Two coupled potential curves

(a) A particle on the line with two internal states has H = −d²/dx² + [[V₁, C], [C, V₂]] (ħ²/2m = 1), with V₁ = x² + 2x, V₂ = x² − x + 1 and C = 2. Enclose its lowest energy E₀.
(b) As in (a), with C = 5.

Bounds are rounded outwards (lower ones down, upper ones up). Gaps and percentages come from the rounded numbers as printed.

(a) Each channel obeys −d²/dx² ≥ W′ − W² with a W of its own. So with Uᵢ = Vᵢ + Wᵢ′ − Wᵢ², H ≥ E if U₁ > E and (U₁ − E)(U₂ − E) ≥ C² everywhere.

The uncoupled oscillators' W₁ = x + 1 and W₂ = x − 1/2 give the constants 0 and 7/4, so E₀ ≥ 7/8 − √((7/8)² + 4) = 7/8 − √305/8 > −1.309.

Take W₁ = W₂ = 3x/4 + 1/2, and E = −7/6. Then
  U₁ − E = 7x²/16 + 5x/4 + 5/3 = (7/16)(x + 10/7)² + 65/84
  U₂ − E = 7x²/16 − 7x/4 + 8/3
  (U₁ − E)(U₂ − E) − C² = 49x⁴/256 − 7x³/32 − 7x²/24 + 5x/12 + 4/9 = (49/256)(x² − 4x/7 − 4/3)² + (5/32)(x + 2/5)² + 19/240
so E₀ ≥ −7/6 > −1.167.

Upper bound. Put exp(−a(x − bᵢ)²/2) in channel i, with overlap exp(−a(b₁ − b₂)²/4). For a = 1, b₁ = −3/4 and b₂ = −1/4, the channels' energies are 1/2 + 1/2 − 15/16 = 1/16 and 1/2 + 1/2 + 21/16 = 37/16, and their coupling is 2e^(−1/16). So E₀ ≤ 19/16 − √((9/8)² + 4e^(−1/8)) < −1.002.

So −1.167 ≤ E₀ ≤ −1.002, a gap of 19% of the height above the lower adiabatic curve's minimum (0.882). Numerically (uncertified) E₀ ≈ −1.0080. On the same scale the lower bounds −1.309 and −1.167 miss it by 34% and 18%, and the upper by 0.68%.

(b) The uncoupled oscillators' W₁ = x + 1 and W₂ = x − 1/2 give the constants 0 and 7/4, so E₀ ≥ 7/8 − √((7/8)² + 25) = 7/8 − √1649/8 > −4.201.

Take W₁ = W₂ = 7x/8 + 3/8, and E = −19/5. Then
  U₁ − E = 15x²/64 + 43x/32 + 1451/320 = (15/64)(x + 43/15)² + 313/120
  U₂ − E = 15x²/64 − 53x/32 + 1771/320
  (U₁ − E)(U₂ − E) − C² = 225x⁴/4096 − 75x³/1024 + 275x²/2048 − 75x/1024 + 9721/102400 = (x − 1/3)²[(225/4096)(x − 1/3)² + 25/256] + 1201/14400
so E₀ ≥ −19/5 = −3.8.

For a = 9/10, b₁ = −1/2 and b₂ = −1/4, the channels' energies are 9/20 + 5/9 − 3/4 = 23/90 and 9/20 + 5/9 + 21/16 = 1669/720, and their coupling is 5e^(−9/640). So E₀ ≤ 1853/1440 − √((33/32)² + 25e^(−9/320)) < −3.750.

So −3.800 ≤ E₀ ≤ −3.750, a gap of 5.5% of the height above the lower adiabatic curve's minimum (0.909). Numerically (uncertified) E₀ ≈ −3.7511. On the same scale the lower bounds −4.201 and −3.800 miss it by 49% and 5.4%, and the upper by 0.12%.